Randomly cut springs in a harmonic stacked honeycomb lattice: the zero-point energy

Atoms of mass 1 on the infinite stacked honeycomb lattice (honeycomb layers directly above one another) have one displacement x each. A site has 3 in-plane bonds and 2 interlayer bonds. A bond costs ½K(x_i − x_j)², with K = 10 (in-plane) and 1 (interlayer), and each site has a tether 20x². Independently, with probability 1/2, each bond is removed.
Bound the quantum ground-state energy per atom, e, with ħ = 1.

Bounds and ranges, including those in percent, are rounded outwards (lower ends down, upper ends up). Gaps and other percentages come from the printed bounds.

Let ξ = 1 or 0 be the factor on a bond's stiffness, so that ξ_k = ⟨ξᵏ⟩ = 1/2 for every k ≥ 1. With D the force-constant matrix in mass-weighted coordinates, e = ½ tr √D per atom. This is 4.210731 to 4.210732 if every ξ = 1, and 3.162277 to 3.162278 if every ξ = 0. It is jointly concave in the ξ's and, as a trace norm, jointly convex in their square roots. By Jensen's inequality, the uniform crystal with ξ = 1/2 gives e ≤ 3.731, and that with ξ = 1/4 = ⟨√ξ⟩² gives e ≥ 3.460. Raising one ξ lowers D^(−1/2), and with it the slope of e in any other, so e is also concave in the probability. Two pure domains thus give e ≥ 1/2 × 4.210731 + 1/2 × 3.162277 ≥ 3.686.

At most μ₀ = 1 mode per atom can have ω > 0. The moments μ_k = tr Dᵏ per atom are sums over closed walks on the springs. Staying on one has the weight K(1/m_i + 1/m_j), and stepping to another at the same atom ±K/m (a tether is a spring with one end fixed). Using one bond j times brings a factor ξ_j:
μ₁ = 40 + 32ξ₁ = 56
μ₂ = 1600 + 2560ξ₁ + 604ξ₂ + 722ξ₁² = 6725/2
μ₃ = 64000 + 153600ξ₁ + 72480ξ₂ + 86640ξ₁² + 12008ξ₃ + 39972ξ₁ξ₂ + 9780ξ₁³ = 431839/2
μ₄ = 2560000 + 8192000ξ₁ + 5798400ξ₂ + 6931200ξ₁² + 1921280ξ₃ + 6395520ξ₁ξ₂ + 1564800ξ₁³ + 240016ξ₄ + 1056992ξ₁ξ₃ + 550818ξ₂² + 1153444ξ₁²ξ₂ + 56400ξ₁⁴ = 14712786

Now 2e sums ω over the modes, and μ_k sums ω²ᵏ. By Hölder's inequality, e ≤ ½√(μ₀μ₁) ≤ 3.7417 and e ≥ ½√(μ₁³/μ₂) ≥ 3.6134. Polynomials that are nonnegative for ω ≥ 0 and have no odd power beyond ω, summed over the modes, do better:
(ω − 7)²(ω − 9)²(ω² + 32ω + 319) = ω⁶ − 323ω⁴ + 61315ω² − 516096ω + 1266111 ≥ 0, so 1032192e ≤ 1266111μ₀ + 61315μ₁ − 323μ₂ + μ₃, or e ≤ 3.7102.
ω(ω − 7)²(ω − 9)²(319ω³ + 10208ω² + 117889ω + 516096) = 319ω⁸ − 86909ω⁶ + 9205309ω⁴ − 572548095ω² + 2048385024ω ≥ 0, so 4096770048e ≥ 572548095μ₁ − 9205309μ₂ + 86909μ₃ − 319μ₄, or e ≥ 3.7058.

Such polynomials with n double roots need the moments up to μ_2n, and the best roots are Gauss nodes. The moments are exact, from an expansion in the fluctuations of ξ with the listed number of terms.
n | μ_2n/μ_(2n−1) | terms | e ≥ | e ≤ | gap/upper bound | seconds from n − 1 to n
2 | 68.1 | 180 | 3.7063 | 3.7100 | 0.10% | 0.005
3 | 74.4 | 1823 | 3.709402 | 3.709521 | 0.0032% | 0.01
4 | 78.5 | 17774 | 3.709506 | 3.709512 | 0.00016% | 0.1
In all, 3.709506 ≤ e ≤ 3.709512.

The random mixture lies 0.623% to 0.625% above two pure domains. At other probabilities, with n = 5:
probability | μ₁ | μ₂ | e ≥ | e ≤ | excess over domains
0.1 | 68.8 | 5032.42 | 4.113896 | 4.113897 | 0.195% to 0.196%
0.25 | 64 | 4379.125 | 3.965519 | 3.965520 | 0.428% to 0.429%
0.75 | 48 | 2436.125 | 3.441993 | 3.441994 | 0.514% to 0.515%
0.9 | 43.2 | 1923.62 | 3.275670 | 3.275671 | 0.261% to 0.262%